Ground-state phase diagram of the lattice gas on the stacked kagome lattice

The infinite stacked kagome lattice consists of the integer points (x, y, z) with x and y not both even, with metric R² = x² + xy + y² + z². Each site has an occupation n = 0 or 1, and H = Σ V nᵢnⱼ + Σ W nᵢnⱼnₖ − Σ μ nᵢ, counting each pair once, with couplings labelled by symmetry class. W acts on every image of the right triangle (1,0,0), (0,1,0), (1,0,1) (8 per site).

class | R² | example | pairs per site
1 | 1 | (1,0,0) to (0,1,0), Δz = 0 | 2
1′ | 1 | (1,0,0) to (1,0,1), Δz = ±1 | 1

Bound the ground-state energy per site, E₀, for all real V₁, V₁′, W and μ.

With spatial averages θ = ⟨n⟩, P = ⟨nᵢnⱼ⟩ and T = ⟨nᵢnⱼnₖ⟩, the energy per site is E = −μθ + 2V₁P₁ + V₁′P₁′ + 8WT. An inequality that holds in every state of a small cluster can be averaged over all the cluster's symmetry images. That makes it a linear constraint on these moments in any configuration, periodic or not. Below, a, b, c, … are the values on a cluster's sites, in order, and brackets give the classes of their pairs.

On the pair a (1,0,0), b (1,0,1) [in class 1′], L₁ = ⟨(1−a)(1−b)⟩ = 1 − 2θ + P₁′ ≥ 0.
On (1,0,0), (0,1,0) [in class 1], L₂ = ⟨(1−a)(1−b)⟩ = 1 − 2θ + P₁ ≥ 0.
On the right triangle a (1,0,0), b (0,1,0), c (1,0,1) [ac in class 1′; abc in T], L₃ = ⟨ac(1−b)⟩ = P₁′ − T ≥ 0.
On (1,0,0), (0,1,0), (1,0,1) [ab in class 1; abc in T], L₄ = ⟨ab(1−c)⟩ = P₁ − T ≥ 0.
On (1,0,0), (0,1,0), (1,0,1) [ab in class 1; ac in 1′; abc in T], L₅ = ⟨a(1−b)(1−c)⟩ = θ − P₁ − P₁′ + T ≥ 0.
On (1,0,0), (0,1,0), (1,1,0) [all pairs in class 1], the integer N = a+b+c has ⟨N⟩ = 3θ and ⟨N²⟩ = 3θ + 6P₁, so (N−1)(N−2) ≥ 0 gives L₆ = 1 − 3θ + 3P₁ ≥ 0.
On the tetrahedron a (1,0,0), b (0,1,0), c (1,1,0), d (1,0,1) [ab, ac, bc in 1; ad in 1′; abd, acd in T], L₇ = ⟨abc(1−d) + ad(1−b)(1−c) + (1−a)(1−b)(1−c)⟩ = 1 − 3θ + 3P₁ + P₁′ − 2T ≥ 0.
On a (1,0,0), b (0,1,0), c (1,1,0), d (1,0,1), e (0,1,1), f (1,1,1), add these lines, whose means follow the arrows:
  −(a + b + c + d + e + f) → −6θ
  −(ad + be + cf) → −3P₁′
  abd + abe + acd + acf + ade + adf + bce + bcf + bde + bef + cdf + cef → 12T
Over 2⁶ states the least sum is −3, so L₈ = 1 − 2θ − P₁′ + 4T ≥ 0.
On the sites of L₈, add:
  −(a + b + c + d + e + f) → −6θ
  −2(ad + be + cf) → −6P₁′
  abd + abe + acd + acf + ade + adf + bce + bcf + bde + bef + cdf + cef → 12T
Over 2⁶ states the least sum is −4, so L₉ = 2 − 3θ − 3P₁′ + 6T ≥ 0.
On the sites of L₈, add:
  −2(a + b + c + d + e + f) → −12θ
  −2(ad + be + cf) → −6P₁′
  abd + abe + acd + acf + ade + adf + bce + bcf + bde + bef + cdf + cef → 12T
Over 2⁶ states the least sum is −8, so L₁₀ = 4 − 6θ − 3P₁′ + 6T ≥ 0.

These, with the obvious T ≥ 0, enclose a polytope with 10 vertices. As E is linear, its least value at a vertex bounds E₀ from below.

vertex | k with Lₖ = 0 | θ | P₁ | P₁′ | T | E
I | 1, 2, 3, 4, 5, 7 | 1 | 1 | 1 | 1 | 2V₁ + V₁′ + 8W − μ
II | 2, 4, 5, 6, 7, 9, 10 | 2/3 | 1/3 | 2/3 | 1/3 | (2V₁ + 2V₁′ + 8W − 2μ)/3
III | 4, 5, 6, 8, 9 | 1/3 | 0 | 1/3 | 0 | (V₁′ − μ)/3
IV | 3, 4, 5 | 0 | 0 | 0 | 0 | 0
V | 1, 2, 5, 10 | 5/6 | 2/3 | 2/3 | 1/2 | (8V₁ + 4V₁′ + 24W − 5μ)/6
VI | 1, 5, 8, 9, 10 | 2/3 | 1/2 | 1/3 | 1/6 | (3V₁ + V₁′ + 4W − 2μ)/3
VII | 1, 2, 6, 7, 8, 9, 10 | 2/3 | 1/3 | 1/3 | 1/6 | (2V₁ + V₁′ + 4W − 2μ)/3
VIII | 1, 3, 5, 8 | 1/2 | 1/2 | 0 | 0 | (2V₁ − μ)/2
IX | 1, 3, 6, 7, 8 | 1/2 | 1/6 | 0 | 0 | (2V₁ − 3μ)/6
X | 3, 4, 6, 7 | 1/3 | 0 | 0 | 0 | −μ/3

Periodic structures realize these:
I: the full lattice.
II: vacancies only where y ≡ 0 mod 2 (3-site cell, space group Cmmm).
III: particles only where x ≡ 0 mod 2 (3-site cell, space group Cmmm).
IV: the empty lattice.
V: vacancies only at (1,1,0), with periods (2,0,0), (0,2,0), (0,0,2) (6-site cell, space group Cmmm).
VI: vacancies only at (1,0,0), (0,1,0), with periods (2,0,0), (0,2,0), (0,0,2) (6-site cell, space group Cmmm).
VII: vacancies only at (1,0,0), (1,1,1), with periods (2,0,0), (0,2,0), (0,0,2) (6-site cell, space group Cccm).
VIII: particles only where z ≡ 0 mod 2 (6-site cell, space group P6/mmm).
IX: particles only where y + z ≡ 0 mod 2 (6-site cell, space group Cmmm).
X: particles only at (0,1,0), (1,0,1), with periods (2,0,0), (0,2,0), (0,0,2) (6-site cell, space group Cccm).

As all 10 are realized, the bound is always exact. A realized vertex is a ground state wherever no adjacent vertex (in brackets) is lower, for example:
VIII: 2V₁ + 2V₁′ + 16W ≥ μ (I), 2V₁′ + μ ≥ 6V₁ (III), μ ≥ 2V₁ (IV), 2V₁′ + 8W ≥ μ (VI), V₁ ≤ 0 (IX).
IX: 10V₁ + 6V₁′ + 48W ≥ 3μ (I), 2V₁′ + μ ≥ 2V₁ (III), 2V₁ + 2V₁′ + 8W ≥ μ (VII), V₁ ≥ 0 (VIII), μ ≥ 2V₁ (X).
X: 6V₁ + 3V₁′ + 24W ≥ 2μ (I), 2V₁ + 2V₁′ + 8W ≥ μ (II), V₁′ ≥ 0 (III), μ ≥ 0 (IV), 2V₁ ≥ μ (IX).

The last table starts from the box in which each moment has its own range, and admits the Lₖ by cluster size. It counts the region's vertices and those that a structure realizes. The searches whose results were kept took 0.2 s, with candidate clusters and inequalities already listed.

inequalities | vertices | realized | relative volume
none | 16 | 2 | 202
up to 2 sites | 16 | 2 | 135
up to 3 sites | 9 | 7 | 1.19
up to 4 sites | 9 | 8 | 1.12
up to 6 sites | 10 | 10 | 1.00